Bosons with frustrated hopping on the cross-linked ladder at filling 1

Each site of the infinite cross-linked ladder (two legs, with both diagonals in every square) holds any number of bosons, n = b†b. A site has 2 leg bonds, 1 rung bond and 2 diagonal bonds.
H = Σ_leg K_ij + 2 Σ_rung K_ij + 2 Σ_diagonal K_ij + Σ u_i, with K_ij = b_i†b_j + h.c. and u = 15n(n − 1).
Bound e, the lowest energy per site at mean density ⟨n⟩ = 1.

Bounds and percentage ranges are rounded outwards (lower ends down, upper ends up). Gaps and other percentages come from the printed numbers.

Anderson's bound writes H as a sum of overlapping cluster Hamiltonians h, each at least its lowest level. A chemical potential handles the density: replacing u by v = u − 1.1n shifts e by −1.1. Each h conserves N = Σ n, so small N can be diagonalized (levels at or near the minimum are rounded down, to certified floors). For the tail of large N, h is bounded by a sum of one-site floors, since ±K_ij ≤ n_i + n_j.
A leg bond has h = K₁₂ + (1/8)(v₁ + v₂). On |0, 2⟩, |1, 1⟩, |2, 0⟩ it is [3.475, √2, 0; √2, −0.275, √2; 0, √2, 3.475]. For N = 0…2 the lowest levels are 0, −1.138, −1.1415. For whole n the floor is 1.875n² − 3.0125n ≥ 3n − 4.525 on each end, so h ≥ 3N − 9.05, which is at least −0.05 from N = 3 on.
A rung bond has 2 times the h of a leg bond.
A diagonal bond has 2 times the h of a leg bond.
So e ≥ 1.1 − 1.1415 + 1/2 × (−2.283) − 2.283 ≥ −3.466.

For the star of bonds around a site, let h be 0.64u − 7.21n at the centre, plus the mean of 0.07u − 0.07n + K over its 2 leg neighbours, plus 0.1u − 0.66n + K for its rung neighbour, plus the mean of 0.19u − 1.32n + 2K over its 2 diagonal neighbours. For N = 0…8 the lowest levels are 0, −7.701, −9.135, −10.161, −10.78, −11.0268, −11.0263, −10.492, −9.639, and none is below −8.466 from there to N = 11. For whole n the floor is 9.6n² − 20.81n ≥ 1.6n − 12.81 on the centre, 0.525n² − 1.06n ≥ 1.6n − 3.255 on each of 2 tips, 1.5n² − 3.16n ≥ 1.6n − 3.52 on one tip and 1.425n² − 3.085n ≥ 1.6n − 3.67 on each of 2 tips, so h ≥ 1.6N − 30.18, which is at least −10.98 from N = 12 on. The stars add up to H with u replaced by u − 9.26n, so e ≥ 9.26 − 11.0268 ≥ −1.767.

Trial states bound e from above. The best Gutzwiller product of one-site states that was found has n = 1. On-site energy 0 and hopping 0 give e ≤ 0.000. Products of clusters of 2 sites, holding 1/2 of the diagonal bonds, give −0.262. Matrix-product states of bond dimension 2, 4, 8 and 12 give −0.299, −0.616, −0.710 and −0.716.

In the table, a cluster's bonds first have equal weights within a class, each with its share of its ends. Then each u, n and bond gets its own weight. The chemical potential is optimized for every entry. Sectors up to the listed N (lower for a row's smaller clusters) are certified one by one. A star's rim is the bonds among its tips. A 4-clique is four mutually bonded sites, and also counts as two triangles on one bond. An asterisk means that the tail's floor is reached, so a higher N could do better. Gaps from the reweighted bounds to −0.716 are relative to T = 1.29, the size of the hopping energy in the matrix-product state.
clusters | sites | N ≤ | states in the largest sector | e ≥ (equal) | e ≥ (reweighted) | gap | seconds
bonds | 2, 2, 2 | 24 | 25 | −3.466 | −3.466 | 213% | 0.4
pairs of adjacent bonds of one class + rung bonds | 3, 3, 2 | 6 | 28 | −2.896 | −2.805 | 162% | 0.2
triangles | 3 | 12 | 91 | −1.616 | −1.463* | 58% | 0.4
4-cliques | 4 | 8 | 165 | −1.151 | −1.151 | 34% | 0.1
two triangles on one bond | 4, 4, 4 | 16 | 969 | −1.257 | −1.068* | 27% | 9
stars | 6 | 11 | 4368 | −1.858 | −1.766* | 81% | 33
stars with their rims | 6 | 11 | 4368 | −0.918 | −0.808* | 7.1% | 37

For the stars with their rims, leaving the weights of n, of u or of the bonds unoptimized gives −0.876, −0.894 or −0.902. With all weights free, also making equivalent sites agree on every P(n) up to n = 4 gives −0.806. Thus −0.806 ≤ e ≤ −0.716, and the Gutzwiller bound is too high by 55% to 63% of T.

With the hopping scaled by s, using reweighted stars with their rims:
s | e ≥ | Gutzwiller e ≤ | its largest |⟨b⟩|
1/4 | −0.057 | 0.000 | 0
1/2 | −0.217 | 0.000 | 0
3/4 | −0.471 (limited by the tail) | 0.000 | 0
5/4 | −1.225 (limited by the tail) | 0.000 | 0
3/2 | −1.715 (limited by the tail) | −0.100 | 0.47
2 | −3.330 (limited by the tail) | −0.858 | 0.71
As e is concave in s, the true hopping energy at s = 1 is at least (−1.715 + 0.716)/0.5 = −1.998 and at most (−0.716 + 0.217)/0.5 = −0.998.